Is there a gap in a four-state chain with the moves 01 ↔ 02 and 03 ↔ 11?

Each site of an infinite chain has the states |0⟩, |1⟩, |2⟩, |3⟩, and H = Σhᵢ, where hᵢ acts on 2 consecutive sites as P₁ + P₂ + P₃, with orthogonal projectors on
P₁: |01⟩ − 3|02⟩
P₂: |03⟩ + |11⟩
P₃: |21⟩
Bound Δ, the infimum of the positive spectrum over all finite defects and domain walls between zero-energy states.

All bounds are rounded outwards (lower ones down, upper ones up). The percentage width comes from the printed bounds.

The moves conserve the count N(1) + N(2) + 2N(3). Up to period 3, the repeating patterns on which no term acts are 0, 2, 3, 13, 23, 123, 133, 223 and 233.

Upper bounds. H maps a finite defect in such patterns only to other shapes and positions of it, and any positive level among these is at least Δ. A search of thousands of defects for low levels gave these examples:
- …222 0 333… and …222 11 333… form a closed class, which stays in place. On it 2H = [[1,1], [1,3]]. Here the lowest level is (2 − √2)/2 ≤ 0.2929.
- …000 333…, …000 11 333… and …000 21 333… form a closed class, which stays in place. On it 10H = [[5,5,0], [5,6,−3], [0,−3,19]]. Here the lowest level is (10 − √95)/10 ≤ 0.02533.
- …000 31 000…, …000 111 000…, …000 211 000…, …000 103 000… and …000 203 000… form a closed class, which stays in place. On it 10H = [[5,5,0,0,0], [5,11,−3,5,0], [0,−3,24,0,5], [0,5,0,6,−3], [0,0,5,−3,14]]. Here the lowest level is at most 0.0193567.

On 3 sites, h₁+h₂ splits the strings on which it acts into connected classes:
001 002 (and 10 more with this spectrum): [[1,−3], [−3,9]]/10, eigenvalues 0, 1
003 011 021: [[5,5,0], [5,6,−3], [0,−3,19]]/10, characteristic polynomial (x − 1)(20x² − 40x + 1), eigenvalues (10 − √95)/10, 1, (10 + √95)/10
031 103 111: [[1,0,1], [0,1,1], [1,1,2]]/2, eigenvalues 0, 1/2, 3/2
121 (and 5 more with this spectrum): 1
203 211: [[1,1], [1,3]]/2, characteristic polynomial 2x² − 4x + 1, eigenvalues (2 − √2)/2, (2 + √2)/2

Lower bounds. Let εₘ be the least nonzero level of m consecutive terms with open ends. Terms more than 1 apart commute, so their products are ≥ 0, and ‖h‖ ≤ 1. Squaring the block and adding its translates, as Knabe did, then gives Δ ≥ (mεₘ − 1)/(m − 1), which no length below makes positive. More flexibly, a semidefinite program makes Σᵢⱼhᵢhⱼ/(m − |i − j|) − γΣhᵢ/m + Y⊗1 − 1⊗Y ≥ 0 on the block, where Y acts on the excited states of m − 1 terms, within each class of strings that they connect. Over all translates Y cancels and only distant products are missing, so H² ≥ γH and Δ ≥ γ.
m | largest matrix | εₘ ≥ | in the class of | unknowns in Y | γ | seconds
2 | 3 | 0.0253 | 003 | 3 | fails (≈ −0.25) | 0.03
3 | 5 | 0.0193 | 0031 | 29 | 0.0181 | 0.3
4 | 8 | 0.0193 | 00031 | 194 | 0.0193566 | 2
5 | 13 | 0.0193 | 000031 | – | not run | 0.3

What mattered at m = 4. Each version of that inequality is limited by a worst block state (uncertified), whose products at distance 0, 1, … add up to about the best γ, in units of its energy. With Y = 0 it has 13, 31, 37, 19% of its energy on successive terms (averaged over degenerate states), whereas Y forces equal shares.
version | % of its energy in the leading parts of h | products by distance | γ
Y = 0 | P₁: 50, P₃: 47, P₂: 3 | 1.000, −1.300, ≈0, ≈0 | none
no products beyond distance 1 | P₃: 48, P₁: 33, P₂: 19 | 1.000, −1.200 | none
full | P₃: 56, P₁: 35, P₂: 9 | 1.0000, −1.1178, 0.1371, ≈0 | 0.0193566

So 0.0193566 ≤ Δ ≤ 0.0193567, a width of under 0.001% of the upper bound.